Three protons and four neutrons in the 0d5/2 shell with an attraction in J = 1 pairs alone: bounds on the lowest T = 1/2 level

Three protons and four neutrons occupy one j = 5/2 orbit, a finite basis of 12 states. In MeV,
H = −n₁,
where n_J counts the pairs of angular momentum J = 0, …, 5 (isospin 1 for even J, 0 for odd). The lowest level thus has as many J = 1 pairs as its quantum numbers permit. Bound E, the lowest of the 24 levels with isospin T = 1/2 and any total spin I.

After allowing for any numerical error, bounds are rounded outwards (lower ones down, upper ones up). Gaps and percentages come from the printed numbers.

⟨H⟩ depends only on the mean n_J ≥ 0, so minimizing it under any conditions that every state obeys bounds E from below. There are 7·6/2 = 21 pairs, so E ≥ 21·(−1) = −21. Written as a sum over pairs, T² fixes Y = n₀ + n₂ + n₄ at T(T + 1)/2 + 3·7·5/8 = 27/2. These sum rules give −7.50, at n₀ = 27/2 and n₁ = 15/2.

The square of the rank-k multipole operator (k = 1, …, 5) can't be negative. Recoupled into pairs, it is G_k = 7 + 2 Σ R_k(J) n_J ≥ 0, with R_k(J) = −6(−1)^J{5/2 5/2 J; 5/2 5/2 k} (a 6j symbol). The isovector one (k ≥ 1) is G′_k = 21 + 2 (Σ_(J even) − 3 Σ_(J odd)) R_k(J) n_J ≥ 0. The five holes form pairs too. In a channel of w = 2J + 1 (singlet) or 3(2J + 1) (triplet) states, reordering the operators counts h_J = n_J + w(1 − 2·7/12) ≥ 0 of them, so n₀ ≥ 1/2, n₁ ≥ 1/2, n₂ ≥ 5/2, n₃ ≥ 7/6, n₄ ≥ 9/2 and n₅ ≥ 11/6. The SO(5) quasi-spin Casimir gives n₀ = [(7 − v)(11 − v)/4 + t(t + 1) − 3/4]/6 at seniority v and reduced isospin t. State counting allows (v, t) = (1, 1/2), (3, 3/2), (3, 1/2) and (5, 1/2), with n₀ = 5/2, 11/6, 4/3 and 1/2, so n₀ ≤ 5/2.

Of these 17 inequalities the minimum violates nine. Each step imposes the violated one that raises the bound most. Only the closest runners-up are named, and bounds come from the unrounded minima.
1. G′₅ = 21 − (462 n₀ + 990 n₁ + 165 n₂ + 165 n₃ + 11 n₄ + 3 n₅)/231 is −267/7 there. Imposing G′₅ ≥ 0 gives E ≥ −4.75, at n₁ ≈ 4.74, n₄ = 27/2 and n₅ ≈ 2.76. In its place, n₅ ≥ 11/6 would give −5.67, n₃ ≥ 7/6 would give −6.34 and G₁ (which was −33) would give −6.75.
2. G₃ = 7 − (210 n₀ + 66 n₁ − 87 n₂ − 79 n₃ + 95 n₄ − 25 n₅)/105 is −7.54 there. Imposing G₃ ≥ 0 gives E ≥ −4.12, at n₁ ≈ 4.11, n₂ ≈ 4.03, n₄ ≈ 9.47 and n₅ ≈ 3.39. In its place, G′₂ (which was −17) would give −4.14, n₂ ≥ 5/2 would give −4.36 and n₀ ≥ 1/2 would give −4.52.
3. G′₂ = 21 + (70 n₀ − 138 n₁ + 7 n₂ + 87 n₃ − 35 n₄ − 75 n₅)/35 is −11.1 there. Imposing G′₂ ≥ 0 gives E ≥ −3.84, at n₁ ≈ 3.836, n₂ ≈ 3.146, n₃ ≈ 2.528, n₄ ≈ 10.354 and n₅ ≈ 1.136. In its place, n₀ ≥ 1/2 would give −3.86.
4. G₁ = 7 − (70 n₀ + 62 n₁ + 46 n₂ + 22 n₃ − 10 n₄ − 50 n₅)/35 is −0.94 there. Imposing G₁ ≥ 0 gives E ≥ −3.63, at n₁ = 29/8, n₂ ≈ 3.06, n₃ = 79/32, n₄ ≈ 10.44 and n₅ = 45/32. In its place, n₀ ≥ 1/2 would give −3.64.
5. Imposing n₀ ≥ 1/2 gives E ≥ −3.42, at n₀ = 1/2, n₁ = 191/56, n₂ ≈ 3.415, n₃ = 63/32, n₄ ≈ 9.585 and n₅ ≈ 2.121. In its place, n₅ ≥ 11/6 would give −3.50.
Now all 17 hold, and G′₅ is no longer tight. The linear program's multipliers give a certificate, in which no term after the first is negative in this sector. Using Σ n_J = 21,
H = −191/56 + (3/20) G₃ + (1/12) G′₂ + (9/40) G₁ + (3/7) h₀ + (1/3) (Y − 27/2) ≥ −191/56.
Leaving out one group at a time, the linear program falls to −3.73 without the G′_k, to −3.64 without the odd-rank G_k and to −3.63 without the hole pairs, and can spare seniority or the even-rank G_k.

Trial states in this sector bound E from above. The one of seniority 1, with n_J ≈ 2.50, 1.07, 3.93, 2.50, 7.07, 3.93, gives E ≤ −1.07. The best T = 1/2 vector in 36 determinants (10 ms), with n_J ≈ 0.53, 2.69, 4.03, 2.54, 8.94, 2.27, gives E ≤ −2.685. The best vector's excess of 0.735 MeV over −3.42 comes from the certificate's terms (multiplier times value in the unrounded state), led by (1/12)·4.79 for G′₂ (54%), (3/20)·1.95 for G₃ (40%) and (9/40)·0.0857 for G₁ (3%).

For O of the form a†a†a† (T1) or a†a†a (T2), the three-body terms of O†O + OO† ≥ 0 cancel, which leaves 25 matrix conditions on the n_J, of size ≤ 6. Step 5 violates eleven, above all T2 at rank 1/2 and isospin 1/2. That one implies −94 n₀ − 130 n₁ + 143 n₂ + 223 n₃ − 77 n₄ − 7 n₅ ≥ 0, where step 5 has −316, and this cut alone gives −2.92. With all 25, a minimum (uncertified) has n_J ≈ 0.50, 2.77, 4.01, 2.50, 8.99, 2.23.
conditions | E ≥ | gap | time
sum rules | −7.50 | 298% | <1 ms
linear program | −3.42 | 46% | 2 ms
+ T1 | −3.31 | 39% | 20 ms
+ T2 | −2.774 | 5.5% | 50 ms
Gaps to the upper bound are shares of the 1.614 MeV of binding below −1.071, the mean energy of all T = 1/2 states. So −2.774 ≤ E ≤ −2.685 MeV, with the lower bound from the T2 row, whose own certificate isn't printed.

With three protons, other numbers of neutrons and the least isospin that each allows, the two lower bounds and the upper one are:
neutrons | levels | linear program | + T1, T2 | E ≤
2 | 24 | −2.92 | −2.28 | −2.18
3 | 19 | −3.43 | −2.64 | −2.29
4 | 24 | −3.42 | −2.78 | −2.68
5 | 13 | −3.00 | −2.59 | −2.14
6 | 3 | −1.50 | −1.50 | −1.49
The second difference E(3) + E(5) − 2E(4) is therefore between 0.13 and 1.13 MeV. So E(4) lies below the mean of its neighbours.